Kerr modes with pair hopping on an open chain of five sites

The a are boson annihilation operators, with no limit on the numbers n = a†a. Enclose the lowest eigenvalue E₀ of
  (a) H = −4a₁†a₁ + 4a₂†a₂ + 4a₃†a₃ + 4a₄†a₄ − 4a₅†a₅ + 4a₁†²a₁² + 5a₂†²a₂² + 3a₃†²a₃² + 5a₄†²a₄² + 4a₅†²a₅² − (12a₁ + 2a₂ + 12a₃ + 2a₄ + 12a₅ + a₂†²a₁² + a₃†²a₂² + a₄†²a₃² + a₅†²a₄² + h.c.)
  (b) H = 2a₁†a₁ + 2a₂†a₂ − 4a₃†a₃ + 2a₄†a₄ + 2a₅†a₅ + 5a₁†²a₁² + 5a₂†²a₂² + 6a₃†²a₃² + 5a₄†²a₄² + 5a₅†²a₅² − (12a₁ + 4a₂ + 4a₃ + 4a₄ + 12a₅ + 2a₂†²a₁² + 2a₃†²a₂² + 2a₄†²a₃² + 2a₅†²a₄² + h.c.)
  (c) H = −2a₁†a₁ + a₂†a₂ − 2a₃†a₃ + a₄†a₄ − 2a₅†a₅ + 5a₁†²a₁² + 7a₂†²a₂² + 5a₃†²a₃² + 7a₄†²a₄² + 5a₅†²a₅² − (12a₁ + 12a₃ + 12a₅ + 2a₂†²a₁² + 2a₃†²a₂² + 2a₄†²a₃² + 2a₅†²a₄² + h.c.)
  (d) H = −8a₅†a₅ + 5a₁†²a₁² + 4a₂†²a₂² + 5a₃†²a₃² + 4a₄†²a₄² + 3a₅†²a₅² − (6a₁ + 12a₂ + 6a₃ + 6a₄ + 2a₅ + a₂†²a₁² + a₃†²a₂² + a₄†²a₃² + a₅†²a₄² + h.c.)

Bounds are rounded outwards (lower ones down, upper ones up). Percentages come from the rounded numbers as printed.

(a) With |A|² = A†A, put each term that changes the n's into a square:
  (1/2)|a₁² − 2a₂²|² = (1/2)a₁†²a₁² + 2a₂†²a₂² − (a₂†²a₁² + h.c.)
  (1/3)|3a₂² − a₃²|² = 3a₂†²a₂² + (1/3)a₃†²a₃² − (a₃†²a₂² + h.c.)
  (1/3)|a₃² − 3a₄²|² = (1/3)a₃†²a₃² + 3a₄†²a₄² − (a₄†²a₃² + h.c.)
  (1/2)|2a₄² − a₅²|² = 2a₄†²a₄² + (1/2)a₅†²a₅² − (a₅†²a₄² + h.c.)
  2|−3 + 2a₁|² = 18 + 8a₁†a₁ − (12a₁ + h.c.)
  |−1 + 2a₂|² = 1 + 4a₂†a₂ − (2a₂ + h.c.)
  |−4 + 3a₃|² = 16 + 9a₃†a₃ − (12a₃ + h.c.)
  |−1 + 2a₄|² = 1 + 4a₄†a₄ − (2a₄ + h.c.)
  2|−3 + 2a₅|² = 18 + 8a₅†a₅ − (12a₅ + h.c.)
Since a†²a² = n(n − 1), what is left is −54 and a function of each whole number n:
  (7/2)n₁(n₁ − 1) − 12n₁ ≥ −17, at n₁ = 2
  nothing on site 2
  (7/3)n₃(n₃ − 1) − 5n₃ ≥ −16/3, at n₃ = 2
  nothing on site 4
  (7/2)n₅(n₅ − 1) − 12n₅ ≥ −17, at n₅ = 2
The squares are nonnegative, so adding all this gives E₀ ≥ −280/3 ≥ −93.3334.

For an upper bound, take coherent states with α = (1.4, 0.8, 1.2, 0.8, 1.4), which replace each a and a† by its α. Then ⟨H⟩ = −4·1.96 + 4·0.64 + 4·1.44 + 4·0.64 − 4·1.96 + 4·3.8416 + 5·0.4096 + 3·2.0736 + 5·0.4096 + 4·3.8416 − 24·1.4 − 4·0.8 − 24·1.2 − 4·0.8 − 24·1.4 − 2·1.2544 − 2·0.9216 − 2·0.9216 − 2·1.2544 = −74.8544.

Hence −93.3334 ≤ E₀ ≤ −74.8544, a gap of 25% of the trial energy's depth below the vacuum (at 0).

(b) Take
  2|a₁² − a₂²|² = 2a₁†²a₁² + 2a₂†²a₂² − (2a₂†²a₁² + h.c.)
  (1/10)|5a₂² − 4a₃²|² = (5/2)a₂†²a₂² + (8/5)a₃†²a₃² − (2a₃†²a₂² + h.c.)
  (1/10)|4a₃² − 5a₄²|² = (8/5)a₃†²a₃² + (5/2)a₄†²a₄² − (2a₄†²a₃² + h.c.)
  2|a₄² − a₅²|² = 2a₄†²a₄² + 2a₅†²a₅² − (2a₅†²a₄² + h.c.)
  2|−3 + 2a₁|² = 18 + 8a₁†a₁ − (12a₁ + h.c.)
  (1/3)|−4 + 3a₂|² = 16/3 + 3a₂†a₂ − (4a₂ + h.c.)
  (2/3)|−3 + 2a₃|² = 6 + (8/3)a₃†a₃ − (4a₃ + h.c.)
  (1/3)|−4 + 3a₄|² = 16/3 + 3a₄†a₄ − (4a₄ + h.c.)
  2|−3 + 2a₅|² = 18 + 8a₅†a₅ − (12a₅ + h.c.)
What is left is −158/3 and
  3n₁(n₁ − 1) − 6n₁ ≥ −6, at n₁ = 1
  (1/2)n₂(n₂ − 1) − n₂ ≥ −1, at n₂ = 1
  (14/5)n₃(n₃ − 1) − (20/3)n₃ ≥ −116/15, at n₃ = 2
  (1/2)n₄(n₄ − 1) − n₄ ≥ −1, at n₄ = 1
  3n₅(n₅ − 1) − 6n₅ ≥ −6, at n₅ = 1
So E₀ ≥ −372/5 = −74.4.

For an upper bound, take coherent states with α = (1.2, 1.2, 1.2, 1.2, 1.2). Then ⟨H⟩ = 2·1.44 + 2·1.44 − 4·1.44 + 2·1.44 + 2·1.44 + 5·2.0736 + 5·2.0736 + 6·2.0736 + 5·2.0736 + 5·2.0736 − 24·1.2 − 8·1.2 − 8·1.2 − 8·1.2 − 24·1.2 − 4·2.0736 − 4·2.0736 − 4·2.0736 − 4·2.0736 = −59.904.

Hence −74.4 ≤ E₀ ≤ −59.904, a gap of 24% of the trial energy's depth below the vacuum (at 0).

(c) Take
  (1/3)|2a₁² − 3a₂²|² = (4/3)a₁†²a₁² + 3a₂†²a₂² − (2a₂†²a₁² + h.c.)
  |2a₂² − a₃²|² = 4a₂†²a₂² + a₃†²a₃² − (2a₃†²a₂² + h.c.)
  |a₃² − 2a₄²|² = a₃†²a₃² + 4a₄†²a₄² − (2a₄†²a₃² + h.c.)
  (1/3)|3a₄² − 2a₅²|² = 3a₄†²a₄² + (4/3)a₅†²a₅² − (2a₅†²a₄² + h.c.)
  2|−3 + 2a₁|² = 18 + 8a₁†a₁ − (12a₁ + h.c.)
  2|−3 + 2a₃|² = 18 + 8a₃†a₃ − (12a₃ + h.c.)
  2|−3 + 2a₅|² = 18 + 8a₅†a₅ − (12a₅ + h.c.)
What is left is −54 and
  (11/3)n₁(n₁ − 1) − 10n₁ ≥ −38/3, at n₁ = 2
  n₂ ≥ 0, at n₂ = 0
  3n₃(n₃ − 1) − 10n₃ ≥ −14, at n₃ = 2
  n₄ ≥ 0, at n₄ = 0
  (11/3)n₅(n₅ − 1) − 10n₅ ≥ −38/3, at n₅ = 2
So E₀ ≥ −280/3 ≥ −93.3334.

For an upper bound, take coherent states with α = (1.2, 1, 1.4, 1, 1.2). Then ⟨H⟩ = −2·1.44 + 1 − 2·1.96 + 1 − 2·1.44 + 5·2.0736 + 7 + 5·3.8416 + 7 + 5·2.0736 − 24·1.2 − 24·1.4 − 24·1.2 − 4·1.44 − 4·1.96 − 4·1.96 − 4·1.44 = −72.136.

Hence −93.3334 ≤ E₀ ≤ −72.136, a gap of 29% of the trial energy's depth below the vacuum (at 0).

(d) Take
  (1/2)|2a₁² − a₂²|² = 2a₁†²a₁² + (1/2)a₂†²a₂² − (a₂†²a₁² + h.c.)
  |a₂² − a₃²|² = a₂†²a₂² + a₃†²a₃² − (a₃†²a₂² + h.c.)
  |a₃² − a₄²|² = a₃†²a₃² + a₄†²a₄² − (a₄†²a₃² + h.c.)
  (1/6)|3a₄² − 2a₅²|² = (3/2)a₄†²a₄² + (2/3)a₅†²a₅² − (a₅†²a₄² + h.c.)
  6|−1 + a₁|² = 6 + 6a₁†a₁ − (6a₁ + h.c.)
  2|−3 + 2a₂|² = 18 + 8a₂†a₂ − (12a₂ + h.c.)
  6|−1 + a₃|² = 6 + 6a₃†a₃ − (6a₃ + h.c.)
  |−3 + 2a₄|² = 9 + 4a₄†a₄ − (6a₄ + h.c.)
  (1/3)|−3 + 2a₅|² = 3 + (4/3)a₅†a₅ − (2a₅ + h.c.)
What is left is −42 and
  3n₁(n₁ − 1) − 6n₁ ≥ −6, at n₁ = 1
  (5/2)n₂(n₂ − 1) − 8n₂ ≥ −11, at n₂ = 2
  3n₃(n₃ − 1) − 6n₃ ≥ −6, at n₃ = 1
  (3/2)n₄(n₄ − 1) − 4n₄ ≥ −5, at n₄ = 2
  (7/3)n₅(n₅ − 1) − (28/3)n₅ ≥ −14, at n₅ = 2
So E₀ ≥ −84.

For an upper bound, take coherent states with α = (1, 1.2, 1, 1.2, 1.4). Then ⟨H⟩ = −8·1.96 + 5 + 4·2.0736 + 5 + 4·2.0736 + 3·3.8416 − 12 − 24·1.2 − 12 − 12·1.2 − 4·1.4 − 2·1.44 − 2·1.44 − 2·1.44 − 2·2.8224 = −64.6512.

Hence −84 ≤ E₀ ≤ −64.6512, a gap of 30% of the trial energy's depth below the vacuum (at 0).